Is there a gap in a qubit chain with the move 0011 ↔ 0110 ↔ 1100?

Each site of an infinite chain has the states |0⟩, |1⟩, and H = Σhᵢ, where hᵢ acts on 4 consecutive sites as P₁, the projector on
P₁: 3|0011⟩ − |0110⟩ + 2|1100⟩
Bound Δ, the infimum of the positive spectrum over all finite defects and domain walls between zero-energy states.

All bounds are rounded outwards (lower ones down, upper ones up). The percentage width comes from the printed bounds, as does the factor after “at least”, which is rounded down.

The moves conserve the count N(1). Up to period 3, the repeating patterns on which no term acts are 0, 1, 01 and 001.

Upper bounds. H maps a finite defect in such patterns only to other shapes and positions of it, and any positive level among these is at least Δ (z is the Bloch phase per step, tried at ±1). A search of hundreds of defects for low levels gave these examples:
- …000 11 000… only hops, in steps of 1. On it 14H = 14 − 5z − 5z⁻¹ + 6z² + 6z⁻². At z = 1 this is 8/7.
- …0101 1010…, …1010 011 1010… and …0101 110 0101… form a closed class, which stays in place. On it 14H = [[1,−3,−2], [−3,9,6], [−2,6,4]]. Here there are 2 zero modes, and the next level is 1.
- …111 00 111… and …111 0110 111… form a closed class, which travels in steps of 2. On it 14H = [[13+6z+6z⁻¹,−2−3z⁻¹], [−2−3z,1]]. At z = −1 there is 1 zero mode, and the next level is 1/7.
- …000 1 1010… reaches more than 1000 shapes. Keeping 3, 10, 40, 200, 1000 of them, always adding the narrowest neighbour (widths up to 3, 10, 40, 200, 1000), and minimizing ⟨H²⟩/⟨H⟩, which ignores zero modes, gives Δ ≤ 0.572, 0.170, 0.0774, 0.0689, 0.0685.

On 5 sites, h₁+h₂ splits the strings on which it acts into connected classes:
00011 00110 01100 11000: [[9,−3,6,0], [−3,10,−5,6], [6,−5,5,−2], [0,6,−2,4]]/14, eigenvalues 0 (×2), 9/14, 19/14
00111 01101 11001 (and 1 more with this spectrum): [[9,−3,6], [−3,1,−2], [6,−2,4]]/14, eigenvalues 0 (×2), 1

On 7 sites, h₁+h₂+h₃+h₄ has these lowest classes:
0000011 0000110 0001100 0011000 0110000 1100000: [[9,−3,6,0,0,0], [−3,10,−5,6,0,0], [6,−5,14,−5,6,0], [0,6,−5,14,−5,6], [0,0,6,−5,5,−2], [0,0,0,6,−2,4]]/14, characteristic polynomial x²(196x² − 322x + 125)(196x² − 462x + 145), eigenvalues 0 (×2), (33 − √509)/28, (23 − √29)/28, (23 + √29)/28, (33 + √509)/28
0000111 0001101 0011001 0110001 1100001 (and 1 more with this spectrum): [[9,−3,6,0,0], [−3,10,−5,6,0], [6,−5,14,−5,6], [0,6,−5,5,−2], [0,0,6,−2,4]]/14, characteristic polynomial x²(7x − 4)(98x² − 238x + 115), eigenvalues 0 (×2), 4/7, (17 − √59)/14, (17 + √59)/14
0001110 0011010 0110010 1100010 (and 2 more with this spectrum): [[9,−3,6,0], [−3,10,−5,6], [6,−5,5,−2], [0,6,−2,4]]/14, eigenvalues 0 (×2), 9/14, 19/14
the 10 strings connected to 0001111: eigenvalues 0 (×4), 0.357, 0.577, 0.593, 1.10, …
0010011 0010110 0011100 0110100 1100100 (and 2 more with this spectrum): [[9,−3,6,0,0], [−3,1,−2,0,0], [6,−2,13,−3,6], [0,0,−3,1,−2], [0,0,6,−2,4]]/14, eigenvalues 0 (×3), 4/7, 10/7

Lower bounds. Let εₘ be the least nonzero level of m consecutive terms with open ends. Terms more than 3 apart commute, so their products are ≥ 0, and ‖h‖ ≤ 1. Squaring the block and adding its translates, as Knabe did, then gives Δ ≥ (mεₘ − 3²)/(m − 3), which no length below makes positive. More flexibly, a semidefinite program makes Σᵢⱼhᵢhⱼ/(m − |i − j|) − γΣhᵢ/m + Y⊗1 − 1⊗Y ≥ 0 on the block, where Y acts on the excited states of m − 1 terms, within each class of strings that they connect. Over all translates Y cancels and only distant products are missing, so H² ≥ γH and Δ ≥ γ.
m | largest matrix | εₘ ≥ | in the class of | unknowns in Y | γ | seconds
4 | 10 | 0.3573 | 0001111 | 18 | fails (≈ −0.17) | 0.03
5 | 15 | 0.3482 | 00001111 | 65 | fails (≈ −0.017) | 0.04
6 | 21 | 0.2399 | 000111111 | 213 | none | 0.09
7 | 35 | 0.2241 | 0000111111 | 679 | 0.0153 | 0.7
8 | 56 | 0.1773 | 00000111111 | 2139 | 0.0345 | 3
9 | 84 | 0.1673 | 000011111111 | 6559 | 0.0382 | 40

What mattered at m = 7. Each version of that inequality is limited by a worst block state (uncertified), whose products at distance 0, 1, … add up to about the best γ, in units of its energy. With Y = 0 it has 21.7, 0.1, 3.1, 46.7, 4.8, 1.9, 21.7% of its energy on successive terms, whereas Y forces equal shares.
version | products by distance | γ
Y = 0 | 1.000, −0.188, −0.017, −1.028, 0.018, ≈0, 0.001 | none
no products beyond distance 3 | 1.000, −0.230, −0.300, −0.531 | none
full | 1.0000, −0.1957, −0.2450, −0.5608, 0.0151, 0.0013, 0.0005 | 0.0153

So 0.0382 ≤ Δ ≤ 0.0685, a width of 44% of the upper bound. The level ε₉ exceeds Δ by a factor of at least 2.4.